Zero-point energy of PH₂ with the exact kinetic energy

In PH₂, let ρ₁ and ρ₂ be the vectors from the central P to the two H atoms, in units of 1.423 Å, and θ the angle between them. Put uᵢ = 1/|ρᵢ|, zᵢ = 1 − uᵢ and d = cos θ + 0.03. With the commonest isotopes and the centre of mass removed, in cm⁻¹,

H = −8.26(∇₁² + ∇₂²) − (0.5184∇₁ + 0.5184∇₂)² + V₁ + V₂ + 8.26(u₁² + u₂²)(1140d² + 260d³) + W,
Vᵢ = 163000zᵢ² − 43000zᵢ³ + 20000zᵢ⁶,
W = −210z₁z₂ − 4500(z₁u₁d + z₂u₂d).

The potential was fitted to B3LYP/def2-TZVPP gradients near equilibrium, except for the sixth powers, which were added to keep each Vᵢ above most of its quadratic term. The rounded numbers define H. Bound the lowest of its levels E₀ ≤ E₁ ≤ … with zero angular momentum and no exchange symmetry imposed. All claims are about this model, not about experiment.

Bounds, including any figure marked "at least", are rounded outwards (lower ones down, upper ones up), and the coefficients of inequalities in the safe direction. Gaps and percentages come from the printed bounds.

Three steps lead to a solvable operator below H. The term with the sum of gradients is the central P atom's kinetic energy, which is nonnegative and is dropped. By Sturm's theorem Vᵢ ≥ 136000zᵢ². And completing squares, −210z₁z₂ ≥ −105(z₁² + z₂²) and −4500zᵢuᵢd ≥ −4380zᵢ² − 140·8.26uᵢ²d².

At zero angular momentum ψ depends only on the lengths ρᵢ and on c = cos θ, and on ρ₁ρ₂ψ each −∇ᵢ² acts as −∂²/∂ρᵢ² + uᵢ²L², with L² = −∂_c(1 − c²)∂_c. What is left therefore separates, since both bonds see the same angular operator L² + 1000d² + 260d³. Its lowest levels λ are at least 30.8, 92.7 and 153.27, as found in Legendre polynomials with the potential among high degrees replaced by its minimum.

Each bond is then a Kratzer problem k(−∂²/∂ρ² + λu²) + Dz², with levels D(1 − g/n²) for g = D/k and n = v + ½ + √(g + λ + ¼), v = 0, 1, …. For P–H, k = 8.26 and D = 136000 − 105 − 4380 = 131515, so g ≈ 15921.9 and the lowest has n − √g ≈ 0.622977 and an energy of at least 1289.05. Adding the two bonds' energies at the same λ, for quanta (v₁, v₂, angular), gives E₀ ≥ 2578.1 from (0, 0, 0), E₁ ≥ 3580.84 from (0, 0, 1), E₂ ≥ 4554.56 from (0, 0, 2) and E₃ ≥ 4608.01 from (0, 1, 0) (100 ms).

That bound on E₀ is 312 under the best upper bound below, or 11% of E₀. In the best trial state below (uncertified), the central atom's kinetic energy accounts for 44 of it, the lowered stretching curves for 192 and the cross terms for 65; the other 11 is gained by relaxing the state.

Now take ρ₁^138.4 exp(−138ρ₁) ρ₂^138.4 exp(−138ρ₂) (1 − cos θ)^17(1 + cos θ)^16 times a polynomial in ρ₁, ρ₂ and cos θ. All integrals are rational multiples of its norm (4.1 s). The Ritz energy ε is an upper bound, and with E₁ ≥ 3580.84 and the variance σ², Temple's lower bound is ε − σ²/(3580.84 − ε), provided that the denominator is positive.

degree | functions | ε | σ² | Temple's bound | gap/E₀
0 | 1 | 2893 | 8608 | 2880 | 0.45%
2 | 10 | 2890.7 | 2430 | 2887.1 | 0.12%
4 | 35 | 2890.15 | 97.11 | 2890.00 | 0.0052%
6 | 84 | 2890.135 | 15.46 | 2890.112 | 0.00080%
8 | 165 | 2890.1326 | 2.368 | 2890.1291 | 0.00012%
10 | 286 | 2890.13235 | 0.4609 | 2890.13167 | 2.4×10⁻⁵%

So 2890.13167 ≤ E₀ ≤ 2890.13235 for PH₂. The harmonic frequencies of this H are 2360.0, 2355.1 and 1131.7, and half their sum, 2923.4, is too high by at least 33. The best state has ⟨zᵢ⟩ = 0.0103 and ⟨d⟩ = −0.0034, uncertified.

Gaps and ratios use the printed bounds unless stated. Intermediate decimals and uncertified values are each rounded from full precision. The final lower bound is the row of degree 10.